Solvable potentials from below for a quartic single well

A particle on the line has H = −d²/dx² + V with V = 9x⁴ − x³ (ħ²/2m = 1). E₀ < E₁ < … are its levels. Bound the first levels from below, each by its own solvable potential, and enclose the spacing E₁ − E₀.

Bounds are rounded outwards (lower ones down, upper ones up). Percentages and bounds on E₁ − E₀ come from the rounded numbers as printed.

By the min–max principle, V ≥ V₀ + C everywhere puts each level at least C above the matching level of V₀. The best V₀ can differ for each n.

Level n = 0. The harmonic potential V₀ = 4x² − 2x/5 has levels eₙ = 2(2n + 1) − 1/100. Since
  V − V₀ + 3/5 = 9x⁴ − x³ − 4x² + 2x/5 + 3/5 = 9(x² − x/18 − 1/4)² + (3/20)(x + 1/2)² + 29x²/90 ≥ 0
min–max gives E₀ ≥ 199/100 − 3/5 = 139/100.

Level n = 1. The harmonic potential V₀ = 9x² − 3x/10 has levels eₙ = 3(2n + 1) − 1/400. Since
  V − V₀ + 5/2 = 9x⁴ − x³ − 9x² + 3x/10 + 5/2 = (x − 3/4)²[9(x + 25/36)² + 3757/40680] + (144/565)(x − 31/192)² ≥ 0
min–max gives E₁ ≥ 3599/400 − 5/2 = 2599/400.

Level n = 2. The harmonic potential V₀ = 100x²/9 − 20x/27 has levels eₙ = (10/3)(2n + 1) − 1/81. Since
  V − V₀ + 29/8 = 9x⁴ − x³ − 100x²/9 + 20x/27 + 29/8 = 9(x² − x/18 − 5/8)² + (1/9)(x + 25/48)² + 1643/20736 ≥ 0
min–max gives E₂ ≥ 1349/81 − 29/8 = 8443/648.

Upper bounds. The eigenvalues of H on any two-dimensional subspace, its Ritz values, lie above E₀ and E₁ in turn. Take φ = e^(−7x²/4) and the orthogonal χ = xφ. Matrix elements are taken as (g, Hh) = ∫(g′h′ + Vgh). Averaging over the normalized φ², x is Gaussian with mean 0 and variance 1/7, so ⟨x⟩ = 0, ⟨x²⟩ = 1/7, ⟨x³⟩ = 0, ⟨x⁴⟩ = 3/49, ⟨x⁵⟩ = 0 and ⟨x⁶⟩ = 15/343. Then
  (φ, Hφ) = ⟨9x⁴ − x³ + 49x²/4⟩ = 27/49 + 7/4 = 451/196
  (φ, Hχ) = ⟨9x⁵ − x⁴ + 49x³/4 − 7x/2⟩ = −3/49
  (χ, Hχ) = ⟨9x⁶ − x⁵ + 49x⁴/4 − 7x² + 1⟩ = 135/343 + 3/4 − 1 + 1 = 1569/1372
  ‖χ‖² = ⟨x²⟩ = 1/7
The Ritz values solve (E − 451/196)(E − 1569/196) = 9/343, so E₀ ≤ 505/98 − √((559/196)² + 9/343) < 2.30 and E₁ ≤ 505/98 + √((559/196)² + 9/343) < 8.01.

So 1.39 ≤ E₀ ≤ 2.30 and 6.49 ≤ E₁ ≤ 8.01, which gives 4.19 ≤ E₁ − E₀ ≤ 6.62. Numerically (not certified) the levels are 2.198, 7.886 and 15.484, so the lower bounds 1.39, 6.49 and 13.02 miss by 14%, 25% and 43% of the first spacing.